Coupled CH₃ and CD₃ tops in difluoro(dimethyl)silane

In difluoro(dimethyl)silane (SMILES C[Si](C)(F)F), top 1 is a CH₃ on Si and top 2 a CD₃ on Si. Let φᵢ be top i's angle from the potential's minimum, right-handed about the bond that points out to it. With pᵢ = −i∂/∂φᵢ, yᵢ = 1 − cos 3φᵢ and sᵢ = sin 3φᵢ, the model on the torus is, in cm⁻¹,

H = 5.38p₁² + 2.76p₂² − 0.12p₁p₂ + 217y₁ + 217y₂ + 23y₁y₂ − 22s₁s₂.

The potential was fitted to MP2/def2-TZVP energies of relaxed structures (rms error 0.6 cm⁻¹), and the kinetic terms come from the moments of inertia; the rounded numbers define H. Each pᵢ is conserved modulo 3. Let E(σ₁,σ₂) be the lowest level with pᵢ ≡ σᵢ, and bound E(0,0), E(1,0), E(0,1), E(1,1) and E(1,−1) well enough to order them. All claims are about this model, not about experiment.

Bounds, including derived ones and the separated tops' levels, are rounded outwards (lower ones down, upper ones up), unless marked ≈. The percentage comes from the printed numbers.

First separate the tops, using −0.12p₁p₂ ≥ −0.06(p₁² + p₂²), 23y₁y₂ ≥ 0 and −22s₁s₂ ≥ −11(s₁² + s₂²). Then H ≥ h₁ + h₂, with h₁ = 5.32p₁² + 217y₁ − 11s₁² and h₂ = 2.7p₂² + 217y₂ − 11s₂². Plane waves with a bounded tail give their two lowest levels from below: h₁ has 66.077 and 193.091 for σ = 0, and 66.084 and 192.848 for σ = ±1; h₂ has 47.576 and 140.265 for σ = 0, and 47.576 and 140.262 for σ = ±1. The sum of the two tops' lowest levels bounds a sector's lowest level. The smaller sum with one top excited, β, bounds its next level.

sector | separable bound | β
(0,0) | 113.653 | 206.342
(1,0) | 113.66 | 206.349
(0,1) | 113.653 | 206.339
(1,1) | 113.66 | 206.346
(1,−1) | 113.66 | 206.346

Against the upper bound E(0,0) ≤ 120.002418 found below, this is 6.35 too low (5.3% of E(0,0), in 400 ms), whereas the product state closest to the last Ritz vector below gives E(0,0) ≤ 120.074, 0.072 higher. Switching on one coupling at a time (uncertified), −0.12p₁p₂ moves the level by −0.0034 and leaves a slack of 0.90; 23y₁y₂ moves the level by 0.46 and leaves a slack of 0.46; −22s₁s₂ moves the level by −0.11 and leaves a slack of 5.0.

In waves with pᵢ = σᵢ + 3kᵢ, the diagonal is the kinetic energy plus 457, and the elements for a step in (p₁, p₂) are −120 for ±(3, 0), −120 for ±(0, 3), 11.25 for ±(3, 3) and 0.25 for ±(3, −3). Keep |kᵢ| ≤ M. The Ritz vector's mean and variance, evaluated exactly, go into Temple's inequality with β. In the table it first beats the separable bound at M = 3, where it is 120.218 − 121.76/(206.342 − 120.218) ≈ 118.80 for E(0,0). Differences between sectors are taken before the levels' bounds are rounded.

M | E(0,0) | E(1,0) − E(0,0) | E(0,1) − E(0,0) | E(1,1) − E(1,−1) | time
1 | [−96, 164] | [−281, 262] | [−271, 261] | [−300, 301] | 9 ms
2 | [104, 125] | [−22, 21] | [−21, 21] | [−24, 24] | 20 ms
3 | [118.8, 120.3] | [−1.6, 1.5] | [−1.8, 1.6] | [−2.1, 2.1] | 40 ms
4 | [119.955, 120.009] | [−0.06, 0.06] | [−0.09, 0.06] | [−0.10, 0.10] | 100 ms
5 | [120.0014, 120.0026] | [0.0054, 0.0077] | [−0.0020, 0.0012] | [−0.0022, 0.0022] | 90 ms
6 | [120.002406, 120.002418] | [0.006571, 0.006595] | [2.0×10⁻⁵, 6.0×10⁻⁵] | [−2.9×10⁻⁵, 2.9×10⁻⁵] | 100 ms
7 | [120.002417, 120.002418] | [0.0065833, 0.0065835] | [4.660×10⁻⁵, 4.689×10⁻⁵] | [−2.2×10⁻⁷, 2.1×10⁻⁷] | 200 ms
8 | [120.002417, 120.002418] | [0.0065833, 0.0065834] | [4.6808×10⁻⁵, 4.6810×10⁻⁵] | [−2.9×10⁻⁹, −0.8×10⁻⁹] | 200 ms
9 | [120.002417, 120.002418] | [0.0065833, 0.0065834] | [4.6809×10⁻⁵, 4.6810×10⁻⁵] | [−1.8490×10⁻⁹, −1.8431×10⁻⁹] | 200 ms
10 | [120.002417, 120.002418] | [0.0065833, 0.0065834] | [4.6809×10⁻⁵, 4.6810×10⁻⁵] | [−1.8461×10⁻⁹, −1.8460×10⁻⁹] | 400 ms

The sign of E(1,0) − E(0,0) is fixed at M = 5, the sign of E(0,1) − E(0,0) is fixed at M = 6 and the sign of E(1,1) − E(1,−1) is fixed at M = 8. The last row's bounds also put E(1,0) − E(0,1) in [0.0065365, 0.0065366] and E(1,1) − E(1,0) in [4.6812×10⁻⁵, 4.6813×10⁻⁵], so the order in difluoro(dimethyl)silane is E(0,0) < E(0,1) < E(1,0) < E(1,1) < E(1,−1). The splitting E(1,0) − E(0,0) is 197.36 to 197.37 MHz. For independent tops the splittings would add; here the mean of E(1,±1) departs from that by an amount in [4.40×10⁻⁹, 4.41×10⁻⁹]. Alone, and uncertified, −0.12p₁p₂ would make E(1,1) − E(1,−1) equal to −2.2×10⁻⁹, and −22s₁s₂ to 1.0×10⁻¹¹.

Gaps and ratios use the printed bounds unless stated. Intermediate decimals and uncertified values are each rounded from full precision. The conclusions use the row M = 10.